Is the CCSD density matrix that of any state? BCl at 2.5 Å, (10e, 8o)

The bond is stretched from 1.72 to 2.5 Å. H is the Coulomb Hamiltonian of 10 electrons in the 8 natural orbitals of a ¹A₁ CASSCF/cc-pVDZ solution, with 6 inner orbitals (4 a₁, 1 b₁, 1 b₂) kept full. This finite model is defined by its integrals in double precision, and its lower bounds say nothing about the continuum.

Orbitals (C2v labels; main atomic weights):
1 (a₁): Cl 3sσ
2 (b₁), 3 (b₂): Cl 3pπ
4 (a₁): σ; Cl 3p 67%, B 2s 18%
5 (a₁): σ on B; B 2s 79%, B 2p 11%
6 (a₁): σ*; B 2p 71%, Cl 3p 22%
7 (b₁), 8 (b₂): B 2pπ

The determinant Φ with occupations |22222000⟩ lies at −484.0519 hartree. E is H's lowest singlet eigenvalue, in millihartree (mEh) from there, and −E will be called the correlation energy. Which positivity conditions do the CCSD moments break, and does that take the CCSD energy below E?

Energy bounds are rounded outwards (lower ones down, upper ones up), and the Hartree–Fock, MP2, CCSD and CCSD(T) energies towards E. The bounds' gaps, and the percentages that follow, come from the printed numbers.

⟨H⟩ is linear in the one- and two-electron density matrices (the moments), so its minimum under conditions that every state obeys is a lower bound, here certified in interval arithmetic. The minimizing moments are called the optimum. With annihilators a, occupations n = a†a and their total N, ⟨B†B⟩ ≥ 0 for any linear combination B of monomials aa (D), a†a† (Q) or a†a (G). For aaa (T1) or a†aa (T2), the three-electron terms cancel in ⟨B†B + BB†⟩ ≥ 0. The moments are spin-invariant, and obey the sum rules ⟨X(N − 10)⟩ = ⟨XS_z⟩ = 0 for X = 1 or a†a.

Full CI (328 ¹A₁ functions) gives a state Ψ with the leading weights |22222000⟩ 0.894, |22220020⟩ 0.025, |22220002⟩ 0.025, |22202200⟩ 0.014, |22220200⟩ 0.0072, |21212110⟩ 0.0054. Ψ proves E ≤ −72.319 and is numerically exact, so a lower bound's gap to that is its own slack. MP2, CCSD (iterated from the CISD amplitudes) and CCSD(T) are floating-point values for the same H, on the restricted Hartree–Fock solution that Φ relaxes to. Its HOMO–LUMO gap is 0.44 hartree. In mEh from Φ, it lies at −2.840, MP2 at −43.009, CCSD at −68.273 and CCSD(T) at −71.110.

The CCSD moments are symmetrized matrix elements between its left (Λ) and right states. They obey the sum rules and give its energy, but since the two states differ, squares need not be positive. Like the optima, they are uncertified. In this selection, n with no arrow counts both spins, and S is an orbital's spin.
rounded mean of | Ψ | CCSD | DQG+T1+T2 | DQG
n₁ | 2.000 | 2.000 | 2.000 | 2.000
n₂, n₃ | 1.986 | 1.995 | 1.986 | 1.982
n₄ | 1.942 | 1.952 | 1.942 | 1.932
n₅ | 1.865 | 1.870 | 1.865 | 1.833
n₆ | 0.078 | 0.062 | 0.078 | 0.085
n₇, n₈ | 0.072 | 0.063 | 0.072 | 0.094
a†₇↑a†₇↓a₅↓a₅↑ | −0.153 | −0.154 | −0.153 | −0.179
a†₆↑a†₆↓a₄↓a₄↑ | −0.119 | −0.122 | −0.119 | −0.143
a†₆↑a†₆↓a₅↓a₅↑ | −0.081 | −0.080 | −0.081 | −0.097
S₂·S₇ | −0.009 | −0.003 | −0.009 | −0.010
S₄·S₆ | −0.009 | −0.004 | −0.009 | −0.005

An eigenvalue is the least value of a condition's mean square over B with coefficients of norm 1. For the CCSD moments:
condition | eigenvalue | its operator B
D | −0.00015 | 0.68 a₆↓a₆↑ − 0.51 a₇↓a₇↑ − 0.51 a₈↓a₈↑ − 0.11 a₅↓a₅↑ + …
Q | −0.00018 | 0.96 a†₄↑a†₄↓ − 0.18 a†₅↑a†₅↓ + 0.11 a†₂↑a†₂↓ + 0.11 a†₃↑a†₃↓ + 0.10 a†₆↑a†₆↓ + …
G | −0.00047 | 0.48 a†₂↑a₇↑ + 0.48 a†₂↓a₇↓ − 0.48 a†₃↑a₈↑ − 0.48 a†₃↓a₈↓ − 0.14 a†₅↑a₆↑ + …
T1 | −0.00037 | 0.48 a₇↓a₆↑a₂↑ − 0.48 a₈↓a₆↑a₃↑ − 0.46 a₇↑a₆↑a₂↓ + 0.46 a₈↑a₆↑a₃↓ − 0.20 a₇↓a₇↑a₄↑ + …
T2 | −0.00064 | 0.33 n₆↑a₄↑ + 0.30 n₅↓a₅↑ + 0.28 n₅↓a₄↑ − 0.26 n₇↓a₅↑ − 0.26 n₈↓a₅↑ + …

CCSD violates D, for example on orbitals 2, 3 [Cl 3pπ] and 7, 8 [B 2pπ]. Take B₁ = a₃↑a₂↑ and B₂ = a₈↑a₇↑.
rounded mean of | Ψ | CCSD
B₁†B₁ = n₂↑n₃↑ | 0.986640 | 0.995109
B₂†B₂ = n₇↑n₈↑ | 0.000838 | 0.000059
B₁†B₂ = a†₂↑a†₃↑a₈↑a₇↑ | 0.014110 | 0.008173
In the last column the cross term's size exceeds the Cauchy–Schwarz limit √(0.995109×0.000059) = 0.007662. For B = B₁ − 100B₂, ⟨B†B⟩ = 0.995109 + 10000×0.000059 − 200×0.008173 = −0.049491, against 6.544640 in Ψ.

CCSD violates Q, for example on orbitals 4 [σ], 5 [σ on B] and 6 [σ*]. Take B₁ = a†₆↑a†₆↓, B₂ = a†₅↑a†₅↓ and B₃ = a†₄↑a†₄↓.
rounded mean of | Ψ | CCSD
B₁†B₁ = (1−n₆↑)(1−n₆↓) = 1 − n₆↑ − n₆↓ + n₆↑n₆↓ | 0.95171 | 0.96465
B₂†B₂ = (1−n₅↑)(1−n₅↓) = 1 − n₅↑ − n₅↓ + n₅↑n₅↓ | 0.05835 | 0.05786
B₃†B₃ = (1−n₄↑)(1−n₄↓) = 1 − n₄↑ − n₄↓ + n₄↑n₄↓ | 0.01732 | 0.01570
B₁†B₂ = a₆↓a₆↑a†₅↑a†₅↓ = a†₅↑a†₅↓a₆↓a₆↑ | −0.08085 | −0.07977
B₁†B₃ = a₆↓a₆↑a†₄↑a†₄↓ = a†₄↑a†₄↓a₆↓a₆↑ | −0.11945 | −0.12152
B₂†B₃ = a₅↓a₅↑a†₄↑a†₄↓ = a†₄↑a†₄↓a₅↓a₅↑ | 0.01401 | 0.01531
For B = B₁ − B₂ + 9B₃, the last column gives ⟨B†B⟩ = 0.96465 + 0.05786 + 81×0.01570 + 2×0.07977 − 18×0.12152 − 18×0.01531 = −0.00919, against 0.17240 in Ψ.

CCSD violates G, for example on orbitals 4 [σ], 5 [σ on B] and 6 [σ*]. Take B₁ = a†₆↑a₄↓, B₂ = a†₄↑a₆↓ and B₃ = a†₅↑a₆↓.
rounded mean of | Ψ | CCSD
B₁†B₁ = n₄↓(1−n₆↑) = n₄↓ − n₄↓n₆↑ | 0.95164 | 0.96240
B₂†B₂ = (1−n₄↑)n₆↓ = n₆↓ − n₄↑n₆↓ | 0.01946 | 0.01710
B₃†B₃ = (1−n₅↑)n₆↓ = n₆↓ − n₅↑n₆↓ | 0.01141 | 0.00879
B₁†B₂ = a†₄↓a₆↑a†₄↑a₆↓ = −a†₄↑a†₄↓a₆↓a₆↑ | 0.11945 | 0.12152
B₁†B₃ = a†₄↓a₆↑a†₅↑a₆↓ = a†₄↓a†₅↑a₆↓a₆↑ | −0.03858 | −0.04206
B₂†B₃ = −n₆↓a†₅↑a₄↑ | −0.00900 | −0.00890
For B = B₁ − 10B₂ − 5B₃, the last column gives ⟨B†B⟩ = 0.96240 + 100×0.01710 + 25×0.00879 − 20×0.12152 + 10×0.04206 − 100×0.00890 = −0.00765, against 0.27969 in Ψ.

CCSD violates T1, for example on orbitals 2 [Cl 3pπ], 4 [σ], 5 [σ on B], 6 [σ*] and 7 [B 2pπ]. Take B₁ = a₅↑a₄↑a₂↑, B₂ = a₆↑a₅↑a₂↑, B₃ = a₆↑a₄↑a₂↑ and B₄ = a₇↑a₅↑a₄↑ (braces are anticommutators).
rounded mean of | Ψ | CCSD
{B₁†, B₁} = n₂↑n₄↑n₅↑ + (1−n₂↑)(1−n₄↑)(1−n₅↑) = 1 − n₂↑ − n₄↑ − n₅↑ + n₂↑n₄↑ + n₂↑n₅↑ + n₄↑n₅↑ | 0.90174 | 0.90961
{B₂†, B₂} = n₂↑n₅↑n₆↑ + (1−n₂↑)(1−n₅↑)(1−n₆↑) | 0.02203 | 0.01968
{B₃†, B₃} = n₂↑n₄↑n₆↑ + (1−n₂↑)(1−n₄↑)(1−n₆↑) | 0.01222 | 0.01037
{B₄†, B₄} = n₄↑n₅↑n₇↑ + (1−n₄↑)(1−n₅↑)(1−n₇↑) | 0.00441 | 0.00147
{B₁†, B₂} = −[n₂↑n₅↑ − (1−n₂↑)(1−n₅↑)]a†₄↑a₆↑ = (1 − n₂↑ − n₅↑)a†₄↑a₆↑ | −0.00141 | −0.01094
{B₁†, B₃} = [n₂↑n₄↑ − (1−n₂↑)(1−n₄↑)]a†₅↑a₆↑ = −(1 − n₂↑ − n₄↑)a†₅↑a₆↑ | −0.00133 | −0.00972
{B₁†, B₄} = [n₄↑n₅↑ − (1−n₄↑)(1−n₅↑)]a†₂↑a₇↑ = −(1 − n₄↑ − n₅↑)a†₂↑a₇↑ | −0.00538 | 0.01038
{B₂†, B₃} = [n₂↑n₆↑ − (1−n₂↑)(1−n₆↑)]a†₅↑a₄↑ = −(1 − n₂↑ − n₆↑)a†₅↑a₄↑ | 0.01217 | 0.01062
{B₂†, B₄} = [n₅↑ + (1−n₅↑)]a†₂↑a†₆↑a₇↑a₄↑ = a†₂↑a†₆↑a₇↑a₄↑ | 0.00874 | 0.00499
{B₃†, B₄} = −[n₄↑ + (1−n₄↑)]a†₂↑a†₆↑a₇↑a₅↑ = −a†₂↑a†₆↑a₇↑a₅↑ | 0.00593 | 0.00333
For B = B₁ + 9B₂ + 7B₃ − 48B₄, the last column gives ⟨B†B + BB†⟩ = 0.90961 + 81×0.01968 + 49×0.01037 + 2304×0.00147 − 18×0.01094 − 14×0.00972 − 96×0.01038 + 126×0.01062 − 864×0.00499 − 672×0.00333 = −0.14178, against 3.91517 in Ψ.

The lower bounds L are:
conditions | L | gap over −E | seconds
DQ | −266.243 | 268% | 0.06
DQG | −78.548 | 8.6% | 0.1
DQG+T1 | −76.240 | 5.4% | 0.2
DQG+T1+T2 | −72.406 | 0.12% | 1.6
Each comes with an identity ⟨H⟩ − L = a sum of squares, which holds for any moments that obey the sum rules. Split by condition, the certificates found give, in mEh:
certificate | moments | D | Q | G | T1 | T2 | rounding | ⟨H⟩ − L
DQ | Ψ | 35.241 | 158.681 | – | – | – | 0.002 | 193.924
DQ | CCSD | 32.410 | 165.560 | – | – | – | 0.000 | 197.970
DQG | Ψ | 0.316 | 3.060 | 2.851 | – | – | 0.002 | 6.229
DQG | CCSD | 0.340 | 5.220 | 4.716 | – | – | −0.001 | 10.275
DQG+T1 | Ψ | 0.034 | 1.301 | 1.253 | 1.332 | – | 0.001 | 3.921
DQG+T1 | CCSD | 0.054 | 3.470 | 3.167 | 1.276 | – | 0.000 | 7.967
DQG+T1+T2 | Ψ | 0.000 | 0.007 | 0.000 | 0.006 | 0.072 | 0.002 | 0.087
DQG+T1+T2 | CCSD | 0.000 | 0.577 | 0.018 | 0.061 | 3.477 | 0.000 | 4.133

CCSD is at least 4.046 mEh above E (about 5.6% of −E), although no state has its moments. CCSD(T) is at least 1.209 mEh above E (about 1.7% of −E). MP2 is at least 29.310 mEh above E (about 41% of −E).